Two-electron density-matrix bounds for SnH₃, (7e, 7o)

The model geometry is C3v, with these bond lengths in Å: each Sn–H 1.72. Angle: H1–Sn–H2 110°. H is the Coulomb Hamiltonian of 7 electrons in the 7 natural orbitals of a ²A′ CASSCF/def2-SVP (core potential on Sn) solution, with 9 inner orbitals (6 a′, 3 a″) kept full. This finite model is defined by its integrals in double precision, and its lower bounds say nothing about the continuum.

Orbitals (Cs labels; main atomic weights):
1 (a′): σ(Sn–H); Sn 5s 55%, H 1s 41%
2 (a′): σ(Sn–H1); H1 1s 39%, Sn 5p 39%
3 (a″): σ(Sn–H2, Sn–H3); H2/H3 1s 59%, Sn 5p 39%
4 (a′): on Sn; Sn 5p 76%, Sn 5s 16%
5 (a′): σ*(Sn–H); H 1s 49%, Sn 5s 28%
6 (a′): σ*(Sn–H1); Sn 5p 55%, H1 1s 26%
7 (a″): σ*(Sn–H2, Sn–H3); Sn 5p 55%, H2/H3 1s 40%

The determinant Φ with occupations |2221000⟩ and unpaired spins up lies at −215.0363 hartree. E is H's lowest doublet eigenvalue, in millihartree (mEh) from there, and −E will be called the correlation energy. How closely does each positivity condition bound E, and what does it forbid?

Energy bounds are rounded outwards (lower ones down, upper ones up). The gaps and percentages that follow come from the printed numbers, and are rounded down where marked ≥.

⟨H⟩ is linear in the one- and two-electron density matrices (the moments), so its minimum under conditions that every state obeys is a lower bound, here certified in interval arithmetic. The minimizing moments are called the optimum. With annihilators a, occupations n = a†a and their total N, ⟨B†B⟩ ≥ 0 for any linear combination B of monomials aa (D), a†a† (Q) or a†a (G). For aaa (T1) or a†aa (T2), the three-electron terms cancel in ⟨B†B + BB†⟩ ≥ 0. With S_z = S = 1/2, the sum rules are ⟨X(N↑ − 4)⟩ = ⟨X(N↓ − 3)⟩ = ⟨XS₊⟩ = 0 for X = 1 or a†a. They fix 6 ↑↑, 12 ↑↓ and 3 ↓↓ electron pairs, and 3, 12 and 6 hole pairs. The 923 distinct moments fill blocks of these sizes.
operators | A′ | A″
D, Q, ΔS_z = 0 | 29 | 20
D, Q, ΔS_z = ±1 | 11 | 10
G, ΔS_z = 0 | 58 | 40
G, ΔS_z = ±1 | 29 | 20
T1, ΔS_z = ±1/2 | 75 | 72
T1, ΔS_z = ±3/2 | 15 | 20
T2, ΔS_z = ±1/2 | 260 | 230
T2, ΔS_z = ±3/2 | 75 | 72

H couples Φ by V = 72 mEh to a function with occupations |1121110⟩ that lies Δ = 1512 above it, so those two alone reach about Δ/2 − √(V² + Δ²/4) = −3.4. Full CI (404 ²A′ functions) gives a state Ψ with the leading weights |2221000⟩ 0.955, |1121110⟩ 0.0040, |1211101⟩ 0.0040, |2111101⟩ 0.0037, |2021020⟩ 0.0036, |2201002⟩ 0.0036 and occupations 1.983, 1.965, 1.965, 1.002, 0.037, 0.024, 0.024. Ψ proves E ≤ −49.0078 and is numerically exact, so a lower bound's gap to that is its own slack. Among cheaper upper bounds, CISD (89 functions) gives −47.48, CISDT (239 functions) gives −47.85 and CISDTQ (361 functions) gives −48.9956, with excitations counted by orbital occupations.

In the ladder, Pauli caps each spin orbital at one electron. An eigenvalue is the least value of a condition's mean square over B with coefficients of norm 1, and the last column has those below −10⁻⁵ of the next two conditions, at each optimum.
conditions | E ≥ | gap | gap over −E | seconds | eigenvalues
D | −1857 | 1807.9922 | 3689% | 0.4 | Q −1.5, G −3.9
D+Pauli | −1305 | 1255.9922 | 2563% | 0.4 | Q −0.98, G −2.3
DQ | −85.5 | 36.4922 | 74% | 0.5 | G −0.090, T1 −0.054
DG | −56.64 | 7.6322 | 16% | 0.7 | Q −0.015, T1 −0.016
DQG | −54.38 | 5.3722 | 11% | 0.7 | T1 −0.0067, T2 −0.010
DQG+T1 | −49.861 | 0.8532 | 1.7% | 1.2 | T2 −0.00095
DQG+T2 | −49.0454 | 0.0376 | 0.077% | 7.6 | T1 −0.00001
DQG+T1+T2 | −49.0450 | 0.0372 | 0.076% | 7.2 | –

D alone lets orbital 1 [σ(Sn–H)] hold 3.31 electrons, and Pauli closes 31% of the D gap.

The D+Pauli optimum violates Q, for example on orbitals 1 [σ(Sn–H)] and 4 [on Sn]. Take B₁ = a†₁↑a†₁↓ and B₂ = a†₁↓a†₄↑.
rounded mean of | Ψ | D+Pauli
B₁†B₁ = (1−n₁↑)(1−n₁↓) = 1 − n₁↑ − n₁↓ + n₁↑n₁↓ | 0.002 | 0.012
B₂†B₂ = (1−n₁↓)(1−n₄↑) = 1 − n₁↓ − n₄↑ + n₁↓n₄↑ | 0.001 | −0.062
B₁†B₂ = (1 − n₁↓)a†₄↑a₁↑ | 0.001 | 0.682
The last column's −0.062 for B₂ is already impossible, and the cross term makes it worse. For B = B₁ − B₂, ⟨B†B⟩ = 0.012 − 0.062 − 2×0.682 = −1.414, against 0.001 in Ψ. In all, Q closes 97% of the D+Pauli gap. Imposing this 2×2 block alone gives E ≥ −1298, or 0.6% of the gain from Q. All of Q on these 2 orbitals gives E ≥ −1297, or 0.7% of that gain.

The DQ optimum violates G, for example on orbitals 5 [σ*(Sn–H)] and 6 [σ*(Sn–H1)]. Take B₁ = a†₆↑a₅↓ and B₂ = a†₅↑a₆↓.
rounded mean of | Ψ | DQ
B₁†B₁ = n₅↓(1−n₆↑) = n₅↓ − n₅↓n₆↑ | 0.013 | 0.001
B₂†B₂ = (1−n₅↑)n₆↓ = n₆↓ − n₅↑n₆↓ | 0.006 | −0.002
B₁†B₂ = a†₅↓a₆↑a†₅↑a₆↓ = −a†₅↑a†₅↓a₆↓a₆↑ | −0.005 | −0.011
The last column's −0.002 for B₂ is already impossible, and the cross term makes it worse. For B = B₁ + B₂, ⟨B†B⟩ = 0.001 − 0.002 − 2×0.011 = −0.023, against 0.009 in Ψ. In all, G closes 85% of the DQ gap. Imposing this 2×2 block alone gives E ≥ −85.1, or 1.3% of the gain from G. All of G on these 2 orbitals gives E ≥ −82.9, or 8.4% of that gain.

The DG optimum violates Q, for example on orbitals 1 [σ(Sn–H)], 2 [σ(Sn–H1)], 3 [σ(Sn–H2, Sn–H3)], 5 [σ*(Sn–H)], 6 [σ*(Sn–H1)] and 7 [σ*(Sn–H2, Sn–H3)]. Take B₁ = a†₂↑a†₆↑, B₂ = a†₃↑a†₇↑ and B₃ = a†₁↑a†₅↑.
rounded mean of | Ψ | DG
B₁†B₁ = (1−n₂↑)(1−n₆↑) = 1 − n₂↑ − n₆↑ + n₂↑n₆↑ | 0.0095 | 0.0057
B₂†B₂ = (1−n₃↑)(1−n₇↑) = 1 − n₃↑ − n₇↑ + n₃↑n₇↑ | 0.0095 | 0.0057
B₃†B₃ = (1−n₁↑)(1−n₅↑) = 1 − n₁↑ − n₅↑ + n₁↑n₅↑ | 0.0042 | 0.0019
B₁†B₂ = a₆↑a₂↑a†₃↑a†₇↑ = a†₃↑a†₇↑a₆↑a₂↑ | 0.0023 | 0.0019
B₁†B₃ = a₆↑a₂↑a†₁↑a†₅↑ = a†₁↑a†₅↑a₆↑a₂↑ | 0.0038 | 0.0034
B₂†B₃ = a₇↑a₃↑a†₁↑a†₅↑ = a†₁↑a†₅↑a₇↑a₃↑ | −0.0038 | −0.0034
For B = B₁ − B₂ − B₃, the last column gives ⟨B†B⟩ = 0.0057 + 0.0057 + 0.0019 − 2×0.0019 − 2×0.0034 − 2×0.0034 = −0.0041, against 0.0034 in Ψ. In all, Q closes 30% of the DG gap. Imposing this 3×3 block alone gives E ≥ −56.58, or 2.7% of the gain from Q. All of Q on these 6 orbitals gives E ≥ −55.79, or 38% of that gain.

The DQG optimum violates T1, for example on orbitals 1 [σ(Sn–H)], 4 [on Sn] and 6 [σ*(Sn–H1)]. Take B₁ = a₆↓a₄↓a₁↑ and B₂ = a₆↓a₄↓a₄↑ (braces are anticommutators).
rounded mean of | Ψ | DQG
{B₁†, B₁} = n₁↑n₄↓n₆↓ + (1−n₁↑)(1−n₄↓)(1−n₆↓) = 1 − n₁↑ − n₄↓ − n₆↓ + n₁↑n₄↓ + n₁↑n₆↓ + n₄↓n₆↓ | 0.0053 | 0.0036
{B₂†, B₂} = n₄↑n₄↓n₆↓ + (1−n₄↑)(1−n₄↓)(1−n₆↓) | 0.0030 | 0.0023
{B₁†, B₂} = [n₄↓n₆↓ − (1−n₄↓)(1−n₆↓)]a†₁↑a₄↑ = −(1 − n₄↓ − n₆↓)a†₁↑a₄↑ | −0.0035 | −0.0045
In the last column the cross term's size exceeds the Cauchy–Schwarz limit √(0.0036×0.0023) = 0.0029. For B = B₁ + B₂, ⟨B†B + BB†⟩ = 0.0036 + 0.0023 − 2×0.0045 = −0.0031, against 0.0013 in Ψ. In all, T1 closes 84% of the DQG gap. Imposing this 2×2 block alone gains next to nothing. All of T1 on these 3 orbitals gives E ≥ −54.36, or 0.4% of the gain from T1.

The DQG optimum violates T2, for example on orbitals 1 [σ(Sn–H)], 2 [σ(Sn–H1)], 3 [σ(Sn–H2, Sn–H3)], 4 [on Sn], 5 [σ*(Sn–H)], 6 [σ*(Sn–H1)] and 7 [σ*(Sn–H2, Sn–H3)]. Take B₁ = a†₆↑a₂↓a₁↓, B₂ = a†₇↑a₃↓a₁↓, B₃ = a†₁↑a₅↓a₁↓ and B₄ = a†₁↑a₄↓a₁↓.
rounded mean of | Ψ | DQG
{B₁†, B₁} = n₁↓n₂↓(1−n₆↑) + (1−n₁↓)(1−n₂↓)n₆↑ = n₆↑ + n₁↓n₂↓ − n₁↓n₆↑ − n₂↓n₆↑ | 0.9709 | 0.9780
{B₂†, B₂} = n₁↓n₃↓(1−n₇↑) + (1−n₁↓)(1−n₃↓)n₇↑ | 0.9709 | 0.9780
{B₃†, B₃} = (1−n₁↑)n₁↓n₅↓ + n₁↑(1−n₁↓)(1−n₅↓) | 0.0060 | 0.0032
{B₄†, B₄} = (1−n₁↑)n₁↓n₄↓ + n₁↑(1−n₁↓)(1−n₄↓) | 0.0059 | 0.0029
{B₁†, B₂} = −[n₁↓ + (1−n₁↓)]a†₂↓a†₇↑a₆↑a₃↓ = −a†₂↓a†₇↑a₆↑a₃↓ | −0.0033 | −0.0060
{B₁†, B₃} = [n₁↓ + (1−n₁↓)]a†₁↑a†₂↓a₆↑a₅↓ = a†₁↑a†₂↓a₆↑a₅↓ | −0.0315 | −0.0338
{B₁†, B₄} = [n₁↓ + (1−n₁↓)]a†₁↑a†₂↓a₆↑a₄↓ = a†₁↑a†₂↓a₆↑a₄↓ | −0.0166 | −0.0213
{B₂†, B₃} = [n₁↓ + (1−n₁↓)]a†₁↑a†₃↓a₇↑a₅↓ = a†₁↑a†₃↓a₇↑a₅↓ | 0.0315 | 0.0338
{B₂†, B₄} = [n₁↓ + (1−n₁↓)]a†₁↑a†₃↓a₇↑a₄↓ = a†₁↑a†₃↓a₇↑a₄↓ | 0.0166 | 0.0213
{B₃†, B₄} = [(1−n₁↑)n₁↓ − n₁↑(1−n₁↓)]a†₅↓a₄↓ = −(n₁↑ − n₁↓)a†₅↓a₄↓ | −0.0005 | −0.0018
For B = B₁ − B₂ + 13B₃ + 11B₄, the last column gives ⟨B†B + BB†⟩ = 0.9780 + 0.9780 + 169×0.0032 + 121×0.0029 + 2×0.0060 − 26×0.0338 − 22×0.0213 − 26×0.0338 − 22×0.0213 − 286×0.0018 = −0.3499, against 1.1649 in Ψ. In all, T2 closes 99.3% of the DQG gap. Imposing this 4×4 block alone gives E ≥ −54.36, or 0.4% of the gain from T2.

T2 closes 96% of the DQG+T1 gap. Its eigenvalue −0.00095 at that optimum belongs to B = 0.26 a†₅↑a₆↑a₂↓ − 0.26 a†₅↑a₇↑a₃↓ − 0.23 n₅↓a₁↓ + 0.21 a†₅↓a₆↓a₂↓ − 0.21 a†₅↓a₇↓a₃↓ + …

The optima's moments, here and above, are uncertified. In this selection, n with no arrow counts both spins, and S is an orbital's spin.
rounded mean of | Ψ | DQG+T1+T2 | DQG+T1 | DQG | DQ
n₁ | 1.983 | 1.983 | 1.983 | 1.976 | 1.964
n₂, n₃ | 1.965 | 1.965 | 1.964 | 1.963 | 1.952
n₄ | 1.002 | 1.002 | 1.003 | 1.003 | 1.012
n₅ | 0.037 | 0.037 | 0.038 | 0.039 | 0.046
n₆, n₇ | 0.024 | 0.024 | 0.024 | 0.028 | 0.038
a†₆↑a†₆↓a₂↓a₂↑ | −0.060 | −0.060 | −0.061 | −0.069 | −0.110
a†₅↑a†₅↓a₂↓a₂↑ | −0.056 | −0.056 | −0.056 | −0.062 | −0.073
a†₅↑a†₅↓a₁↓a₁↑ | −0.036 | −0.036 | −0.037 | −0.039 | −0.068
S₅·S₆ | −0.007 | −0.007 | −0.006 | −0.005 | −0.006
S₂·S₃ | −0.005 | −0.005 | −0.004 | −0.003 | 0.000

So −49.0450 ≤ E ≤ −49.0078. CISD provably holds at least 47.48/54.38 ≥ 87.3% of the correlation energy by DQG, and 47.48/49.0450 ≥ 96.8% by DQG+T1+T2.